Exact dimer ground states of a spin-1 chain with one dimer per cell

Each cell n ∈ ℤ has spins aₙ and bₙ of length 1 (ħ = 1), in that order. With Tₙ = aₙ + bₙ,

H = D + λV, D = Σₙ 0.5 Tₙ², V = Σₙ [aₙ·Tₙ₊₁ + bₙ·Tₙ₊₁ + 2 bₙ₊₁·Tₙ].

Singlets on these dimers have energy 0. Bracket the range −λ₋ ≤ λ ≤ λ₊ in which no state is lower.

Bounds are rounded outwards (lower ones down, upper ones up), but values after ≈ are rounded to the nearest. Percentages come from the printed bounds.

If C is a spin, or a sum of spins, outside a dimer of total spin T, and has length at most ℓ, then −r T²/2 ≤ C·T ≤ ℓ T²/2, with r = 1 for ℓ = ½ and ℓ + 1 otherwise, the triplet being the worst case. H ≥ 0 as long as each dimer's term in D pays for its terms in λV.

For λ > 0, the terms of V, grouped by dimer, obey (aₙ₋₁ + bₙ₋₁ + bₙ₊₁)·Tₙ + bₙ₊₁·Tₙ ≥ −(4 + 2) Tₙ²/2, so λ₊ ≥ 1/6. H is also the sum of the translates of

0.2 T₁² + 0.25 T₂² + 0.05 T₃² + λ[0.6 a₁·T₂ + 0.4 a₂·T₃ + 0.5 b₁·T₂ + 0.5 b₂·T₃ + 1.1 b₂·T₁ + 0.9 b₃·T₂],

which on a₁…b₃ first turns negative at |λ| = 0.2547 for total spin 0, 0.2487 for 1, 0.2623 for 2 and 0.3238 for 3 (and no sooner for any other), so λ₊ ≥ 0.248.

Any state with ⟨λV⟩ < 0 wins once |λ| > ⟨D⟩/|⟨V⟩|. Trial states that gained little or nothing are left out. As a product state that repeats every cell, couple a₁ with b₂ to a singlet, so that ⟨a₁·b₂⟩ = −2. Per cell this has ⟨D⟩ = 2 and ⟨V⟩ = −6, so λ₊ ≤ 1/3. The best state of a finite run, with singlets elsewhere, gives λ₊ ≤ 0.3092 on a₁…b₄ (total spin 1). Matrix-product states of bond dimension χ give λ₊ ≤ 0.9043/3.3910 ≤ 0.2667 (χ = 8) and 0.8439/3.1904 ≤ 0.2646 (χ = 16). The shares printed above for a₁…b₃ are rounded, so its optimized bound below is higher. Sharing each term among its copies in a cluster, equally or optimally, gives these lower bounds on λ₊:

best cluster tried of each length | equal shares | optimized | short of 0.2646 by | time
a₁…b₂ | 0.211 | 0.215 | 19% | 0.02 s
a₁…a₃ | 0.211 | 0.215 | 19% | 0.03 s
a₁…b₃ | 0.222 | 0.249 | 5.9% | 0.08 s
a₁…a₄ | 0.222 | 0.249 | 5.9% | 0.3 s
a₁…b₄ | 0.231 | 0.2578 | 2.6% | 3 s

So 0.2578 ≤ λ₊ ≤ 0.2646. The lower bound comes from the row a₁…b₄, and the upper from the state with χ = 16, by separate certificates that are not printed.

For λ < 0, the terms of −V, grouped by dimer, obey −(aₙ₋₁ + bₙ₋₁ + bₙ₊₁)·Tₙ − bₙ₊₁·Tₙ ≥ −(3 + 1) Tₙ²/2, so λ₋ ≥ 1/4. H is also the sum of the translates of

0.25 T₁² + 0.25 T₂² + λ[a₁·T₂ + b₁·T₂ + 2 b₂·T₁],

which on a₁…b₂ first turns negative at |λ| = 0.4048 for total spin 1, 0.4104 for 2, 0.3956 for 3 and 0.3750 for 4 (and no sooner for any other), so λ₋ ≥ 0.375.

As a product state that repeats every cell, point a₁, b₁ up. Per cell this has ⟨D⟩ = 3 and ⟨V⟩ = 8, so λ₋ ≤ 3/8 ≈ 0.3750. So λ₋ = 3/8 exactly.